A moment hierarchy for spins 5/2 on a polyhedron of 14 quadrilaterals and 4 pentagons

All 22 sites have spin s = 5/2. H = Σ J Sᵢ·Sⱼ over 38 bonds:
J = 1 on the path 1–2–…–22, 1–4, 1–11, 2–12, 3–6, 5–8, 5–10, 6–13, 7–14, 9–14, 9–16, 10–20, 11–21, 12–22, 13–19, 15–18, 17–20, 19–22
It has 1.3×10¹⁷ states and 8 site symmetries. Enclose its ground-state energy E₀.

Bounds are rounded outwards (lower ones down, upper ones up). Gaps and percentages come from the printed bounds.

Luttinger–Tisza. As a matrix, J + diag(μ) ⪰ 0 for μ = 2.62 on {1,2,3,4,15,16,17,18}, 3.62 on {5,6,9,11,12,14,19,20}, 3 on {7,8,21,22} and 3.24 on {10,13}. Then H + ½Σ μSᵢ² is a sum of squares, and E₀ ≥ −½Σ μ s(s+1) = −½(8×2.62×8.75 + 8×3.62×8.75 + 4×3×8.75 + 2×3.24×8.75) ≥ −299.25. With s² instead, unentangled states have ⟨H⟩ ≥ −213.75.

Or split H into solvable pieces and their symmetry images, and add up the minima. S(A) sums the spins on the sites A:
  0.5 S₅·S(4,6,8,10) ≥ −0.5×(5/2)×(10 + 1) = −13.75 [8 images]
  0.5 S₁₀·S(5,9,11,20) ≥ −0.5×(5/2)×(10 + 1) = −13.75; likewise S₁₃·S(6,12,14,19)
  0.5 S₁·S(2,4,11) ≥ −0.5×(5/2)×(15/2 + 1) = −10.625 [8 images]
  0.5 S₇·S(6,8,14) ≥ −0.5×(5/2)×(15/2 + 1) = −10.625; likewise S₈·S(5,7,9), S₂₁·S(11,20,22) and S₂₂·S(12,19,21)
Pairs in several pieces get their full J: 2×0.5 = 1 on 1–2, 1–4, 1–11, 5–6, 5–8, 5–10, 7–8 (and pairs equivalent by symmetry). So E₀ ≥ −8×13.75 − 2×13.75 − 8×10.625 − 4×10.625 = −265. Luttinger–Tisza's optimum would make 0.5 S₇·S(6,8,14) ≈ −13.1, below its minimum.

Matrix-product states of spin 0 keeping 10, 30, 100 and 300 multiplets (120 s) certify E₀ ≤ −226.19, −232.45, −234.59 and −234.98. From below, minimize ⟨H⟩ over moments that obey ⟨O†O⟩ ≥ 0 for O in a growing span of operators, and two commutator conditions that any ground state meets. Quadratics are Sᵢ·Sⱼ, Sᵢ×Sⱼ and the symmetric traceless tensors SᵢᵃSⱼᵇ (also with i = j). Gaps are relative to the best trial energy, −234.98:
  the identity and the 22 spins, which is Luttinger–Tisza with the best μ (40 moments, <0.1 s): E₀ ≥ −299.08, gap 27%
  + quadratics on the 38 bonds (469 moments, 0.3 s): E₀ ≥ −239.04, gap 1.7%
  + quadratics on 106 pairs within distance 2 (1951 moments, 6 s): E₀ ≥ −238.22, gap 1.4%
  + ⟨[H, Sᵢ·Sⱼ×Sₖ]⟩ = 0 on connected sites (1951 moments, 5 s): E₀ ≥ −238.21, gap 1.4%
  + ⟨[O†, [H, O]]⟩ ≥ 0 on bonds (1951 moments, 7 s): no gain at this precision
So −10.828 ≤ E₀/22 ≤ −10.680. Entanglement gains at least −213.75 + 234.98 = 21.23, and the enclosure's width, 3.23, is 15% of that.

The quadratics gain 60.86 in reaching −238.22. That bound falls to −243.71 (9% of the gain lost) without Sᵢ·Sⱼ, falls to −285.85 (78% of the gain lost) without Sᵢ×Sⱼ and barely changes without the tensors.

Uncertified mean ⟨Sᵢ·Sⱼ⟩ in the last relaxation (trial state in brackets), for 58 of the 231 pairs:
  distance 1: −7.22 (−7.17) on 4 pairs like 1–2, −5.96 (−5.81) on 4 pairs like 1–4, −5.60 (−5.46) on 8 pairs like 1–11, −6.72 (−6.73) on 4 pairs like 5–6, −6.83 (−6.80) on 8 pairs like 5–8, −5.64 (−5.51) on 8 pairs like 5–10, −7.05 (−7.02) on 2 pairs like 7–8
  distance 2: 5.12 (5.05) on 4 pairs like 1–3
  distance 3: −1.92 (−1.85) on 8 pairs like 1–6
  distance 4: 1.68 (1.64) on 8 pairs like 1–7
The pieces' gap of 13% arises as the trial state's unrounded correlations give 0.5 S₅·S(4,6,8,10) ≈ −12.2 against −13.75, 0.5 S₁₀·S(5,9,11,20) ≈ −11.0 against −13.75, 0.5 S₁·S(2,4,11) ≈ −9.2 against −10.625 and 0.5 S₇·S(6,8,14) ≈ −10.31 against −10.625.

With ⟨H⟩ at most the trial energy, quadratics and commutators certify that in any ground state ⟨Sᵢ·Sⱼ⟩, averaged over the 8 pairs like 1–11, is in [−6.37, −4.37], out of [−8.75, 6.25]. Likewise S(S+1) ≤ 28.4, so the total spin is at most 4.